The transverse-field Ising model on a pentagonal prism, at Γ = 1

With Pauli matrices on 10 sites, H = C − Γ Σ Xᵢ and C = Σ J ZᵢZⱼ over 15 bonds:
J = 2 on 1–2, 6–7
J = 1 on 1–5, 2–3, 6–10, 7–8
J = −1 on 1–6, 2–7, 3–4, 3–8, 4–5, 4–9, 5–10, 8–9, 9–10
Bound the lowest energy E₀.

Bounds are rounded outwards (lower ones down, upper ones up), and the values g(b) are rounded down before they are summed. Errors come from the printed bounds.

C is least, −13, in 8 configurations, such as {1,3,6,8} down, which frustrates 3–4, 8–9. So −13 − 10×1 = −23 ≤ E₀ ≤ −13. Give each site half of its bonds' energy, of size at most ½Σ|J|. Xᵢ anticommutes with that, so E₀ ≥ −6×√(1² + 1.5²) − 4×√(1² + 2²) ≥ −19.761. That ignores frustration. Sharing out only 0.7C, and bounding the rest by C's minimum, E₀ ≥ −0.3×13 − 6×√(1² + 1.05²) − 4×√(1² + 1.4²) ≥ −19.482.

No off-diagonal element is positive, so E₀ ≥ min Hψ/ψ over configurations, for any ψ > 0 (Barta). Take ψ = r^(C/2) with r = 0.7. If flipping site i raises C by 2bᵢ, then Hψ/ψ = Σ g(bᵢ) with g(b) = −b/2 − 0.7ᵇ, which is at least −2.241 at b = 4, −1.843 at 3, −1.49 at 2, −1.2 at 1, −1 at 0, −0.929 at −1, −1.041 at −2, −1.416 at −3, −2.165 at −4. The worst configuration at each value of C:
C | configurations | down spins of the worst | Hψ/ψ
−13 | 8 | {1,3,6,8} | 4g(4) + 2g(3) + 4g(1) ≥ −17.45
−11 | 12 | {1,3,4,6,8} | 4g(4) + 2g(3) + 2g(1) + 2g(−1) ≥ −16.908
−9 | 22 | {1,2,6} | g(4) + 5g(3) + g(1) + 2g(0) + g(−2) ≥ −15.697
−7 | 44 | {1,3,5,6,8} | 3g(4) + g(2) + 4g(1) + g(−1) + g(−3) ≥ −15.358
−5 | 92 | {1,4,6,8} | 3g(4) + g(3) + g(2) + g(1) + 2g(−1) + 2g(−3) ≥ −15.946
−3 | 168 | {1,2,3,6} | g(4) + 3g(3) + g(1) + 2g(0) + g(−1) + g(−3) + g(−4) ≥ −15.48
−1 | 172 | {1,2} | 4g(3) + 2g(1) + 2g(−2) + 2g(−4) ≥ −16.184
1 | 162 | {1,3,5,6,9} | 2g(4) + 2g(2) + 2g(−1) + 4g(−3) ≥ −14.984
3 | 160 | {1,4,6,7,8} | g(4) + g(3) + g(1) + 2g(0) + g(−1) + 3g(−3) + g(−4) ≥ −14.626
5 | 92 | {1,2,3} | 2g(3) + 2g(1) + g(−1) + g(−2) + g(−3) + 3g(−4) ≥ −15.967
7 | 46 | {1,2,3,4} | 3g(1) + 3g(−1) + g(−2) + 3g(−4) ≥ −13.923
9 | 32 | {1…5} | 2g(1) + 4g(−1) + 4g(−4) ≥ −14.776
11 | 12 | {1,2,3,5} | g(3) + 3g(−1) + 2g(−3) + 4g(−4) ≥ −16.122
17 | 2 | {1,2,3,5,9} | 6g(−3) + 4g(−4) ≥ −17.156
So Barta's bound is E₀ ≥ −17.45.

The eigenvector certifies −16.11959 ≤ E₀ ≤ −16.11958. It has mean X ≈ 0.53, and weight ≈ 0.48 on the 8 minima of C. Optimized Barta and Rayleigh bounds, with sizes counted after symmetry, and errors from that upper end relative to the 3.11958 that it gains below −13:
  log ψ ∝ C (1 parameter): −17.427 (42%) and −15.832 (9.2%)
  a weight per bond (6 parameters): −17.050 (30%) and −15.926 (6.2%)
  + ZᵢZⱼ at distance 2 (12 parameters, 0.1 s): −16.347 (7.3%) and −16.080 (1.3%)
  + all ZᵢZⱼ (15 parameters): −16.293 (5.6%) and −16.087 (1.0%)
  + any function of each bᵢ (18 parameters, 0.1 s): −16.212 (3.0%) and −16.102 (0.56%)
Minimizing ⟨H⟩ subject only to ⟨O†O⟩ ≥ 0 needs no enumeration. It gives −17.120 (32%; 48 moments) with O spanned by 1 and single Paulis, −17.120 (32%; 102 moments) with bond ZZ too and −16.679 (18%; 627 moments, 0.6 s) with all bond strings.

The two simple lower bounds at other fields, each retuned, with wC shared out among the sites and the rest bounded by C's minimum:
Γ | w | anticommutation ≥ | r | Barta ≥ | E₀ ≤
0.25 | 0.2 | −14.63 | 0.49 | −13.61 | −13.25
3 | 1 | −34.55 | 0.8582 | −33.61 | −31.87
10 | 1 | −101.47 | 0.9521 | −101.22 | −100.52